Two-dimensional He with a screening length of 3: a lower bound from the local energy, built term by term

Electrons 1 and 2 move in the xy plane around a fixed nucleus of charge 2. Their distances from it are a and b, and from each other u, and ∇ acts on the coordinates of both. A plasma screens each interaction over a length of 3. E is the ground-state energy. In atomic units
  H = −∇²/2 + V, with V = −2 exp(−a/3)/a − 2 exp(−b/3)/b + exp(−u/3)/u.
A large variational calculation gives E ≈ −10.9404 (computed). The task is to prove a lower bound without a basis set.

For x ≥ 0, 1 − 2x/(2 + x) ≤ exp(−x) ≤ 1 − 12x/(12 + 6x + x²). So for lower bounds V may be replaced by the smaller, rational
  V = −2/a − 2/b + 1/u + 72/(108 + 18a + a²) + 72/(108 + 18b + b²) − 2/(6 + u).
The configurations are |a − b| ≤ u ≤ a + b. The cosines of the triangle's angles at 1, 2 and the nucleus are c₁ = (a² + u² − b²)/(2au), c₂ = (b² + u² − a²)/(2bu) and c = (a² + b² − u²)/(2ab). The lowest state is unique and has no nodes, so it is a function of a, b and u that is symmetric in a and b. With Δ = ∇²,
  |∇a|² = 1, |∇b|² = 1, |∇u|² = 2, ∇a·∇b = 0, ∇a·∇u = c₁, ∇b·∇u = c₂, Δa = 1/a, Δb = 1/b, Δu = 2/u.

The local energy of φ = exp(−S) is
  W = Hφ/φ = V + ΔS/2 − |∇S|²/2.
For any state ψ of this form, integration by parts gives ⟨ψ|H − W|ψ⟩ = ∫|∇ψ − ψ∇φ/φ|²/2 ≥ 0, so E ≥ inf W (Barta's inequality). Here S must be finite inside the region. It may have cusps, but no kink across a surface, which would add a delta function to W. W is concave in the coefficients of S, so optimizing them is a convex problem with one constraint for each configuration, and only a few constraints are active. Adding a multiple of f to S changes W at the rate Δf/2 − ∇S·∇f. It can raise the best bound by at most its coefficient times the sum of these rates, weighted by the active constraints' Lagrange multipliers. Limits are for ε → 0⁺. Where W diverges, the constraint is that its leading coefficient is not negative, and the rates are those of that coefficient. The rates use the printed coefficients. Multipliers and optimized values are only computed. The multipliers add up to 1, apart from those where W diverges, and negligible ones are left out. “Proved” means that W ≥ the bound, with its denominators cleared, was verified rigorously for all configurations by Bernstein subdivision. Proved bounds are rounded down, and the gaps and their percentages come from the bounds and E as printed.

Start with S = α(a + b) + βu, for which
  W = (α − 4)/(2a) + (α − 4)/(2b) + (β + 1)/u − α² − β² − αβc₁ − αβc₂ + 72/(108 + 18a + a²) + 72/(108 + 18b + b²) − 2/(6 + u).
With β = 0 and α = 4, E ≥ −16.1 is proved, which leaves a gap of 5.2 to the computed E.
At the optimum, the active constraints are:
  (1) a = 2/ε, b = 1/ε, u = 1/ε (both far away, in line on the same side of the nucleus): W → −α² − β², multiplier 0.998
  (2) a = 500, b = 500, u = 1000 (in line on opposite sides of the nucleus): multiplier 0.002
  (3) a = 1/ε + ε, b = ε, u = 1/ε (electron 2 at the nucleus, electron 1 far away, in line on the same side of the nucleus): εW → α/2 − 2, multiplier 16
Constraint (2) lies on a = 0.5u, b = 0.5u, where
  W = (2α + β − 7)/u − (α + β)² + 144/(108 + 9u + 0.25u²) − 2/(6 + u).

Each new term comes from a scan of simple ones, with constants sized from the variational wave function. Every candidate in turn is added, with all the coefficients roughly optimized, and one is picked by how much of the gap it closes, with a penalty for a long Δf. The other candidates shown are sampled afterwards, favouring those that gain, but leaving out any that beat it or nearly tie. Pairs of the candidates shown are tried too, though some may be skipped. A pair is kept only if it looks clearly better than those tried that include the term picked and have no tiny coefficient. The search also tries dropping a term that it added earlier, or changing any constant in it. These tries are reported only when they are adopted.

Round 1. About 110 candidates are tried for a term γf, including these:
  f = b²/(a + u) + a²/(b + u), Δf = 4/(a + u) − b²/(a(a + u)²) − 2b²/(u(a + u)²) − 4bc₂/(a + u)² + 2b²(3 + 2c₁)/(a + u)³ + 4/(b + u) − a²/(b(b + u)²) − 2a²/(u(b + u)²) − 4ac₁/(b + u)² + 2a²(3 + 2c₂)/(b + u)³.
  f = ln(1 + a) + ln(1 + b), Δf = 1/(a(1 + a)) − 1/(1 + a)² + 1/(b(1 + b)) − 1/(1 + b)².
  f = ln(0.2 + a + b), Δf = 1/(a(0.2 + a + b)) + 1/(b(0.2 + a + b)) − 2/(0.2 + a + b)².
  f = ln(2 + a + b), Δf = 1/(a(2 + a + b)) + 1/(b(2 + a + b)) − 2/(2 + a + b)².
  f = b²/(1 + a + u) + a²/(1 + b + u).
With all the coefficients optimized again:
  f | rates at (1), (2), (3) | weighted sum | best γ | bound
  b²/(a + u) + a²/(b + u) | −6.2, −2.7, −0.5 | −14 | −0.19 | −14.3
  ln(1 + a) + ln(1 + b) | 0, −0.016, 0.5 | 8.0 | 1.9 | −12.9
  ln(0.2 + a + b) | 0, −0.0080, 0 | −0.000016 | no gain (meaning under about 1% of what is left to gain)
  ln(2 + a + b) | 0, −0.0080, 0 | −0.000016 | no gain
  b²/(1 + a + u) + a²/(1 + b + u) | −6.2, −2.7, −0.5 | −14 | −0.69 | −14.4
Keep ln(1 + a) + ln(1 + b), so that S = α(a + b) + βu + γ(ln(1 + a) + ln(1 + b)).
With γ = 2, β = −0.09 and α = 2.1, E ≥ −12.92 is proved, which leaves a gap of 2.0.
At the optimum, the active constraints are:
  (1) a = 0.621, b = 0.066, u = 0.555 (in line on the same side of the nucleus): multiplier 0.67
  (2) a = 0.3, b = 0.14, u = 0.44 (in line on opposite sides of the nucleus): multiplier 0.33
Constraint (1) lies on a = b + ℓ, u = ℓ for some ℓ, where
  W = (α − 4)/(2b) + (β + 1)/ℓ + γ/(2b(1 + b)) − γ/(2(1 + b)²) + γ/(2(1 + b + ℓ)(b + ℓ)) − γ/(2(1 + b + ℓ)²) + 72/(108 + 18b + 18ℓ + b² + 2bℓ + ℓ²) + 72/(108 + 18b + b²) − 2/(6 + ℓ) + (α − 4)/(2(b + ℓ)) − (α + β + γ/(1 + b + ℓ))²/2 − (α − β + γ/(1 + b))²/2.

Round 2. About 100 candidates are tried for a term δf, including these:
  f = ln(1 + u²), Δf = 8/(1 + u²)².
  f = abu/(3 + a + b + u)².
  f = (a − b)²/(2 + a + b), Δf = 2(a − b)/(a(2 + a + b)) − 2(a − b)/(b(2 + a + b)) + 4/(2 + a + b) − (a − b)²/(a(2 + a + b)²) − (a − b)²/(b(2 + a + b)²) + 4(a − b)²/(2 + a + b)³.
  f = b²/(0.3 + a + u) + a²/(0.3 + b + u).
  f = u², Δf = 8. It makes ε²W → −4δ² at a = 1/ε + 0.5, b = 0.5, u = 1/ε, so δ = 0.
  f = (b − u)/(0.3 + a) + (a − u)/(0.3 + b), Δf = 1/(b(0.3 + a)) − 2/(u(0.3 + a)) − (b − u)/(a(0.3 + a)²) + 2c₁/(0.3 + a)² + 2(b − u)/(0.3 + a)³ + 1/(a(0.3 + b)) − 2/(u(0.3 + b)) − (a − u)/(b(0.3 + b)²) + 2c₂/(0.3 + b)² + 2(a − u)/(0.3 + b)³.
  f = au/(2 + a + u) + bu/(2 + b + u).
With all the coefficients optimized again:
  f | rates at (1), (2) | weighted sum | best δ | bound
  ln(1 + u²) | 3.0, −2.6 | 1.2 | 0.63 | −12.49
  abu/(3 + a + b + u)² | 0.032, −0.0068 | 0.019 | 4.8 | −12.80
  (a − b)²/(2 + a + b) | −1.7, 0.61 | −0.94 | −0.38 | −12.62
  b²/(0.3 + a + u) + a²/(0.3 + b + u) | −4.9, 1.2 | −2.9 | −0.45 | −12.15
  (b − u)/(0.3 + a) + (a − u)/(0.3 + b) | −22, 18 | −8.8 | −0.049 | −12.62
  au/(2 + a + u) + bu/(2 + b + u) | 0.54, −0.62 | 0.16 | 0.69 | −12.82
Keep b²/(0.3 + a + u) + a²/(0.3 + b + u), so that S = α(a + b) + βu + γ(ln(1 + a) + ln(1 + b)) + δ(b²/(0.3 + a + u) + a²/(0.3 + b + u)).
With δ = −0.45, γ = 0.7, β = −0.32 and α = 3.3, E ≥ −12.17 is proved, which leaves a gap of 1.2.
At the optimum, the active constraints are:
  (1) a = 0.406, b = 0.098, u = 0.377 (66° apart as seen from the nucleus): multiplier 0.93
  (2) a = 1/ε + 0.35, b = 0.35, u = 1/ε + 0.7 (electron 1 far away, in line on opposite sides of the nucleus): multiplier 0.07
  (3) a = ε + ε², b = ε², u = ε (both at the nucleus, in line on the same side of the nucleus): ε²W → α/2 + γ/2 − 2, multiplier 2.3
Constraint (2) lies on a = 1/ε + 0.5ℓ, b = 0.5ℓ, u = 1/ε + ℓ for some ℓ, where
  W → (α − δ − 4)/ℓ − (α + β + δ)²/2 + γ/(ℓ(1 + 0.5ℓ)) − γ/(2(1 + 0.5ℓ)²) + 72/(108 + 9ℓ + 0.25ℓ²) − (α + β − 2δ + γ/(1 + 0.5ℓ))²/2.

Round 3. About 100 candidates are tried for a term ηf, including these:
  f = ln(1 + a² + u²) + ln(1 + b² + u²), Δf = 12/(1 + a² + u²) − 4a²/(1 + a² + u²)² − 8u²/(1 + a² + u²)² − 8auc₁/(1 + a² + u²)² + 12/(1 + b² + u²) − 4b²/(1 + b² + u²)² − 8u²/(1 + b² + u²)² − 8buc₂/(1 + b² + u²)².
  f = (a − b)²/(0.2 + a + b)², Δf = 2(a − b)/(a(0.2 + a + b)²) − 2(a − b)/(b(0.2 + a + b)²) + 4/(0.2 + a + b)² − 2(a − b)²/(a(0.2 + a + b)³) − 2(a − b)²/(b(0.2 + a + b)³) + 12(a − b)²/(0.2 + a + b)⁴.
  f = u²/(0.3 + a + b + u), Δf = 8/(0.3 + a + b + u) − u²/(a(0.3 + a + b + u)²) − u²/(b(0.3 + a + b + u)²) − 2u(5 + 2c₁ + 2c₂)/(0.3 + a + b + u)² + 4u²(2 + c₁ + c₂)/(0.3 + a + b + u)³.
  f = ln(3 + a + b + u), Δf = 1/(a(3 + a + b + u)) + 1/(b(3 + a + b + u)) + 2/(u(3 + a + b + u)) − 2(2 + c₁ + c₂)/(3 + a + b + u)².
  f = (a − u)²/(0.3 + a + u) + (b − u)²/(0.3 + b + u).
  f = au/(0.3 + a + u)² + bu/(0.3 + b + u)².
With all the coefficients optimized again:
  f | rates at (1), (2), (3) | weighted sum | best η | bound
  ln(1 + a² + u²) + ln(1 + b² + u²) | 3.2, 0, 0 | 3.0 | 0.086 | −11.94
  (a − b)²/(0.2 + a + b)² | 3.1, 0, 0 | 2.9 | 0.021 | −12.13
  u²/(0.3 + a + b + u) | 1.0, −3.8, 0 | 0.66 | 1.1 | −11.66
  ln(3 + a + b + u) | −0.27, 0, 0.17 | 0.14 | 0.69 | −12.12
  (a − u)²/(0.3 + a + u) + (b − u)²/(0.3 + b + u) | 4.1, 2.0, 0 | 4.0 | 0.22 | −11.52
  au/(0.3 + a + u)² + bu/(0.3 + b + u)² | −1.8, 0, 0 | −1.7 | −0.50 | −11.76
Keep (a − u)²/(0.3 + a + u) + (b − u)²/(0.3 + b + u), so that S = α(a + b) + βu + γ(ln(1 + a) + ln(1 + b)) + δ(b²/(0.3 + a + u) + a²/(0.3 + b + u)) + η((a − u)²/(0.3 + a + u) + (b − u)²/(0.3 + b + u)).
With η = 0.22, δ = −0.63, γ = 0.6, β = −0.65 and α = 3.55, E ≥ −11.55 is proved, which leaves a gap of 0.61.
At the optimum, the active constraints are:
  (1) a = 0.335, b = 0.137, u = 0.259 (46° apart as seen from the nucleus): multiplier 0.64
  (2) a = 0.6205, b = 0.0425, u = 0.663 (in line on opposite sides of the nucleus): multiplier 0.27
  (3) a = 71.145, b = 0.145, u = 71.29 (in line on opposite sides of the nucleus): multiplier 0.09

Round 4. About 100 candidates are tried for a term ζf, including these:
  f = ln(0.3 + u²), Δf = 8/(0.3 + u²) − 8u²/(0.3 + u²)².
  f = ln(0.5 + a + b), Δf = 1/(a(0.5 + a + b)) + 1/(b(0.5 + a + b)) − 2/(0.5 + a + b)².
  f = b²/(a + u) + a²/(b + u).
  f = (a − b)²/(0.5 + a + b), Δf = 2(a − b)/(a(0.5 + a + b)) − 2(a − b)/(b(0.5 + a + b)) + 4/(0.5 + a + b) − (a − b)²/(a(0.5 + a + b)²) − (a − b)²/(b(0.5 + a + b)²) + 4(a − b)²/(0.5 + a + b)³.
With all the coefficients optimized again:
  f | rates at (1), (2), (3) | weighted sum | best ζ | bound
  ln(0.3 + u²) | 7.8, −9.8, −0.19 | 2.3 | 0.056 | −11.41
  ln(0.5 + a + b) | −3.1, 4.3, −0.046 | −0.83 | −0.20 | −11.42
  b²/(a + u) + a²/(b + u) | 0.32, −0.23, 2.5 | 0.37 | 0.039 | −11.51
  (a − b)²/(0.5 + a + b) | 1.8, −9.4, −0.13 | −1.4 | −0.064 | −11.46
Keep ln(0.3 + u²), so that S = α(a + b) + βu + γ(ln(1 + a) + ln(1 + b)) + δ(b²/(0.3 + a + u) + a²/(0.3 + b + u)) + η((a − u)²/(0.3 + a + u) + (b − u)²/(0.3 + b + u)) + ζ ln(0.3 + u²).
With ζ = 0.06, η = 0.2, δ = −0.7, γ = 0.43, β = −0.747 and α = 3.69, E ≥ −11.43 is proved, which leaves a gap of 0.49.
At the optimum, the active constraints are:
  (1) a = 0.504, b = 0.112, u = 0.492 (77° apart as seen from the nucleus): multiplier 0.39
  (2) a = 0.625, b = 0.055, u = 0.68 (in line on opposite sides of the nucleus): multiplier 0.3
  (3) a = 0.239, b = 0.105, u = 0.149 (24° apart as seen from the nucleus): multiplier 0.26
  (4) a = 1/ε + 0.275, b = 0.275, u = 1/ε + 0.55 (electron 1 far away, in line on opposite sides of the nucleus): multiplier 0.03
  (5) a = 48, b = 33, u = 15 (in line on the same side of the nucleus): multiplier 0.02

Round 5. About 100 candidates are tried for a term κf, including these:
  f = abu/(3 + a + b + u)³.
  f = ln(0.5 + a + b).
  f = u². It makes ε²W → −4κ² at a = 1/ε + 0.5, b = 0.5, u = 1/ε, so κ = 0.
  f = (b − u)²/(0.3 + a)² + (a − u)²/(0.3 + b)².
  f = (b − u)²/(1 + a) + (a − u)²/(1 + b).
With all the coefficients optimized again:
  f | rates at (1), (2), (3), (4), (5) | weighted sum | best κ | bound
  abu/(3 + a + b + u)³ | −0.0027, 0.025, 0.00026, 0, 0.0021 | 0.0066 | 28 | −11.31
  ln(0.5 + a + b) | −2.1, 2.0, −2.0, 0, −0.079 | −0.74 | −0.10 | −11.35
  (b − u)²/(0.3 + a)² + (a − u)²/(0.3 + b)² | 8.7, −14, 11, −5.8, −0.080 | 1.9 | no gain
  (b − u)²/(1 + a) + (a − u)²/(1 + b) | 2.2, −7.0, 3.6, −7.3, −8.1 | −0.69 | −0.059 | −11.39
Keep abu/(3 + a + b + u)³, so that S = α(a + b) + βu + γ(ln(1 + a) + ln(1 + b)) + δ(b²/(0.3 + a + u) + a²/(0.3 + b + u)) + η((a − u)²/(0.3 + a + u) + (b − u)²/(0.3 + b + u)) + ζ ln(0.3 + u²) + κabu/(3 + a + b + u)³.
With κ = 30, ζ = 0.04, η = 0.254, δ = −0.7, γ = 0.6, β = −0.749 and α = 3.503, E ≥ −11.32 is proved, which leaves a gap of 0.38.

In all, S = 3.503(a + b) − 0.749u + 0.6(ln(1 + a) + ln(1 + b)) − 0.7(b²/(0.3 + a + u) + a²/(0.3 + b + u)) + 0.254((a − u)²/(0.3 + a + u) + (b − u)²/(0.3 + b + u)) + 0.04 ln(0.3 + u²) + 30abu/(3 + a + b + u)³
gives E ≥ −11.32. The gap is 7.4% of the first one. Optimized, all the terms give −11.31, and leaving out one that was added earlier would give:
  without ln(1 + a) + ln(1 + b): −12.83
  without b²/(0.3 + a + u) + a²/(0.3 + b + u): −12.73
  without (a − u)²/(0.3 + a + u) + (b − u)²/(0.3 + b + u): −11.93
  without ln(0.3 + u²): −11.41